16 bosons on Haldane's sphere at 2l = 7 with Gaussian repulsion

N = 16 bosons share the 8 orbitals of one Landau level on a sphere, a finite shell with l = 7/2. That is one flux quantum above the value 2l = (1/2) N − 2 of the Read–Rezayi ν = 2 state. With n_m the number of pairs of angular momentum 2l − m (m even), and Haldane's pseudopotentials V_m as coefficients,
H = 0.735 n₀ + 0.43 n₂ + 0.287 n₄ + 0.225 n₆.
These are the rounded values for exp(−r²/8) in the n = 0 Landau level, with r the chord in magnetic lengths ℓ and radius √(7/2). There is no neutralizing background. Bound the ground-state energy E.

Bounds are rounded outwards (lower ones down, upper ones up), and the certificate's constant down. Gaps come from the printed numbers.

The 4 numbers n_m ≥ 0 sum to 120. Spread evenly over the pair states they give 61.46, the mean energy of all 245,157 states. The occupations 50007004 of the L_z orbitals give E ≤ 55.61. An unrestricted condensate (90 ms) gives E ≤ 56.66. The best vector in 6,375 occupation states (0.3 s) gives E ≤ 53.97. Gaps to the best upper bound are given as shares of the 7.49 gained below that mean.

Minimizing ⟨H⟩ over mean n_m, under conditions that every state obeys, bounds E from below. The rank-k density multipole has the square G_k = 16 + 2 Σ R_k(m) n_m ≥ 0, where the 6j symbol in R_k(m) = 8(−1)^m{7/2 7/2 7−m; 7/2 7/2 k} makes it a polynomial in x = (7 − m)(8 − m)/31.5 − 1: R₁ = x, R₂ = (63 x² + 2 x − 21)/40.
With G₁ alone, the minimum 51.02 has n₂ = 116 and n₄ = 4, where R₁ ≈ −0.048, −0.619 and G₁ = 0. Dually, with rounded multipliers, every V_m ≥ 0.4418 + 0.2502 R₁, and Σ R_k n_m ≥ −8, so E ≥ 120·0.4418 − 8·0.2502 ≥ 51.01.
With G₁ and G₂ alone, the minimum 53.71 has n₀ = 300/13, n₂ = 948/13 and n₆ = 24, where R₂ ≈ 0.467, −0.524, 0.810 and G₁ = G₂ = 0. Dually, again with rounded multipliers, every V_m ≥ 0.4715 + 0.3078 R₁ + 0.0514 R₂, so E ≥ 120·0.4715 − 8·0.3592 ≥ 53.70.
With G₁, …, G₃ alone, the minimum 53.73 has n₀ ≈ 23.57, n₂ = 918/13, n₄ = 42/11 and n₆ = 22, where R₃ ≈ 0.212, −0.013, 0.403, −0.619 and G₁ = G₂ = G₃ = 0.
Each row gives the bound, and the multipole that its minimum violates most, both from unrounded n_m.
conditions | E ≥ | gap | worst multipole | time
G_k, k ≤ 1 | 51.02 | 39% | G₂ = −105 | <1 ms
G_k, k ≤ 2 | 53.71 | 3.5% | G₃ = −5.8 | <1 ms
G_k, k ≤ 3 | 53.73 | 3.2% | all ≥ 0 | <1 ms
Onsager's choice, subtracting the potential's own multipole expansion, gives 53.69 (gap 3.7%).

A rounded certificate for the full linear program subtracts
0.153 G₁ + 0.026 G₂ + 0.002 G₃
from H, leaving the constant −2.89600 and pair energies ≥ 0.47186. So E ≥ 120·0.47186 − 2.89600 ≥ 53.72. The best trial state's excess of 0.25 over that sits, by unrounded values, in G₂ (46%), G₁ (25%), G₃ (23%) and n₄ (5%), with the other 1% in smaller terms. The unrounded certificate, which isn't printed, proves the stronger 53.73.

In all, 53.73 ≤ E ≤ 53.97, with the lower bound from the unrounded certificate.

The mean n_m at each optimum, and the structure factor from all the unrounded n_m (uncertified):
m | x | spread evenly | linear program | best trial
0 | 0.78 | 50.00 | 23.57 | 26.99
2 | −0.05 | 36.67 | 70.62 | 57.68
4 | −0.62 | 23.33 | 3.82 | 22.17
6 | −0.94 | 10.00 | 22.00 | 13.17
G_k/16 for k = 1, …, 7, linear program: 0, 0, 0, 5.94, 4.11, 1.43, 3.38.
Best trial: 0.02, 0.26, 1.72, 3.84, 3.56, 2.78, 2.99.

Adding ⟨H⟩ ≤ 53.97 and extremizing each quantity proves that every ground state has 23.56 ≤ ⟨n₀⟩ ≤ 29.89, 42.94 ≤ ⟨n₂⟩ ≤ 70.77, 17.28 ≤ ⟨G₄⟩ ≤ 95.53 and G₁ ≤ 1.56. As L(L + 1) = 15.75 G₁, its angular momentum is L ≤ 4, out of a possible 56.